An electron in an orthorhombic nanocrystal with 16 facets

In nm, the crystal is cut out by y ≤ 3, z ≤ 3, x + z ≤ 4 and x + y + z ≤ 6, with their images under all sign changes. Bound the lowest eigenvalue λ of the continuum −∇² with hard walls, and the confinement energy 38.1λ/m meV for an effective mass of m = 0.2 electron masses.

Bounds are rounded outwards (lower ones down, upper ones up). Gaps, percentages and energies in meV come from the printed bounds.

facet | copies | corners | area | distance from (0, 0, 0) | copies×area/distance
y = 3 | 2 | (−3, 3, 0), (0, 3, 3), (3, 3, 0), (0, 3, −3) | 18 | 3 | 12
z = 3 | 2 | (−1, −2, 3), (0, −3, 3), (1, −2, 3), (1, 2, 3), (0, 3, 3), (−1, 2, 3) | 10 | 3 | 20/3
x + z = 4 | 4 | (4, −2, 0), (4, 2, 0), (1, 2, 3), (1, −2, 3) | 12√2 | 2√2 | 24
x + y + z = 6 | 8 | (4, 2, 0), (3, 3, 0), (0, 3, 3), (1, 2, 3) | 3√3 | 2√3 | 12

The volume is 36 + 20 + 64 + 48 = 168, and a ball of that volume has a lower level (Faber–Krahn), so λ ≥ 0.8423. A trial state that is constant on scaled copies of the surface gives λ ≤ π²Σ(area/distance)/(3×volume) ≈ π²×54.667/(3×168.00), at most 1.071.

The section at height z or −z has the area S = 46 − 12z for 0 ≤ z ≤ 3. By Faber–Krahn in the plane it costs at least V = (2.4048255…)²π/S, so the lowest level of −f″ + Vf is a lower bound. With each slab's least V, integrate −f″ + Vf = 0.789f downwards from f(3) = 0:

down to z | largest S | V ≥ | −f′/f
2.8 | 12.40 | 1.46 | 5.04
2.6 | 14.80 | 1.22 | 2.56
2.4 | 17.20 | 1.05 | 1.73
2.2 | 19.60 | 0.926 | 1.31
2 | 22.00 | 0.825 | 1.04
1.8 | 24.40 | 0.744 | 0.854
1.6 | 26.80 | 0.677 | 0.710
1.4 | 29.20 | 0.622 | 0.593
1.2 | 31.60 | 0.574 | 0.491
1 | 34.00 | 0.534 | 0.400
0.8 | 36.40 | 0.499 | 0.317
0.6 | 38.80 | 0.468 | 0.237
0.4 | 41.20 | 0.440 | 0.159
0.2 | 43.60 | 0.416 | 0.082
0 | 46.00 | 0.394 | 0.0024

With no node and f still growing at the middle, λ ≥ 0.789. Among states even under x → −x, y → −y and z → −z, Liu's Crouzeix–Raviart bound (8494 faces) puts the first two levels above 0.874 and 2.5. Given the second, Lehmann–Goerisch turns each Ritz upper bound into a lower one, here with polynomials on 72 tetrahedra:

degree | functions | lower | upper | gap/upper | time
2 | 105 | 0.915 | 0.926 | 1.2% | 20 ms
3 | 342 | 0.91929 | 0.91987 | 0.063% | 50 ms
4 | 798 | 0.91948 | 0.91961 | 0.014% | 0.1 s
6 | 2655 | 0.919532 | 0.919550 | 0.0020% | 0.4 s

With 0.919532 ≤ λ ≤ 0.919550, the energy is 175.170 to 175.175 meV, of which Faber–Krahn proves 92% and the slices 86%. The lowest level that is odd under x → −x lies in [1.83889, 1.83918], by the same method, so it is 175.13 to 175.20 meV higher. The lowest level that is odd under y → −y lies in [1.76338, 1.76378], by the same method, so it is 160.74 to 160.83 meV higher. The lowest level that is odd under z → −z lies in [1.95599, 1.95670], by the same method, so it is 197.44 to 197.59 meV higher.